Casimir inequalities for the spin-(½, ½, 1, ½, ½) Heisenberg kagome strip

Each cell n ∈ ℤ has spins aₙ, bₙ, cₙ, dₙ and fₙ of lengths ½, ½, 1, ½ and ½ (ħ = 1), and

H = Σₙ [−aₙ·cₙ − bₙ·cₙ − cₙ·dₙ − cₙ·fₙ + 2 (aₙ·dₙ + bₙ·fₙ) + dₙ·aₙ₊₁ + fₙ·bₙ₊₁].

Bound the ground-state energy per cell, e, in exact rationals by adding angular momenta.

Bounds and percentage ranges are rounded outwards (lower ends down, upper ends up). The gap and percentages come from the printed bounds.

Averaged over n, let x = ⟨aₙ·cₙ + bₙ·cₙ + cₙ·dₙ + cₙ·fₙ⟩/4, y = ⟨aₙ·dₙ + bₙ·fₙ⟩/2 and z = ⟨dₙ·aₙ₊₁ + fₙ·bₙ₊₁⟩/2, so that e = −4x + 4y + 2z. A block here is two groups of spins, with one coupling inside each and one between them. The pairs in a group of total length A add up to [A(A + 1) − Σs(s + 1)]/2, and groups of lengths A ≥ B have a scalar product in [−B(A + 1), AB]. A block's lowest level, averaged over its images under the lattice's symmetries, is a linear inequality on the means, and a linear program combines these.

Single bonds give x ≤ 1/2, y ≥ −3/4 and z ≥ −3/4, so e ≥ −2 − 3 − 3/2 = −13/2 = −6.5.

Blocks of three spins:
- With a₁ + d₁ of length 0 or 1, −c₁·(a₁ + d₁) + a₁·d₁ is at least 0 − 3/4 = −3/4 or −1 + 1/4 = −3/4, so −2x + y ≥ −3/4 (the last optimum had −7/4).
- d₁·(a₁ + a₂) ≥ −½×(1 + 1), so y + z ≥ −1 (was −3/2).
Then e = 2(−2x + y) + 2(y + z) ≥ −3/2 − 2 = −7/2 = −3.5. An optimal point is x = 0, y = −3/4, z = −1/4. Such blocks of four, five or six gain nothing in x, y and z alone.

All two-group blocks of up to six among seven consecutive spins (ordered a₁, b₁, c₁, d₁, f₁, a₂, …), with 12 unknowns, stay at −7/2.

From above, take products of blocks in which two groups at full length are coupled to their least total spin. The projection theorem gives the moments, and a bond between blocks has their product. Periods of 1 and 2 cells were searched.
- Single spins, repeated every cell: point a₁, b₁, c₁ up and d₁, f₁ down. Then x = (2×1/2 − 2×1/2)/4 = 0, y = −1/4 and z = −1/4, so e ≤ −3/2 = −1.5.
- Pairs, repeated every cell: couple a₁ with d₁ to a singlet, so that ⟨a₁·d₁⟩ = −3/4; likewise b₁ with f₁; point c₁ up. Then x = 0, y = −3/4 and z = 0, so e ≤ −3.
- Up to five spins: nothing lower was found.

Numerically, weighted clusters of 11 spins certify e ≥ −3.276 (0.4 s for the best cluster tried), and a matrix-product state of bond dimension 32 certifies e ≤ −3.151 (2 s). The gap between the rational bounds −7/2 and −3 is 0.500, about 16% of |e| ≈ 3.151. By the numerical bounds, the rational lower bound's own error is 44 to 70% of that gap.

The matrix-product state has x = 0.0299, y = −0.6736 and z = −0.1687 (uncertified). Its excess over −7/2, which includes its own error, is the sum of each inequality's slack times its multiplier:

inequality | slack | multiplier | product
−2x + y ≥ −3/4 | 0.0166 | 2 | 0.0332
y + z ≥ −1 | 0.1577 | 2 | 0.3154

These products, from the rounded means, add up to 0.3486.

With coupling J on the z bonds, e = −4x + 4y + 2Jz. The inequalities above give:

J | optimal x, y, z | e ≥
0 to 1 | 0, −3/4, −1/4 | −3 − (1/2)J
1 to 8 | 1/4, −1/4, −3/4 | −2 − (3/2)J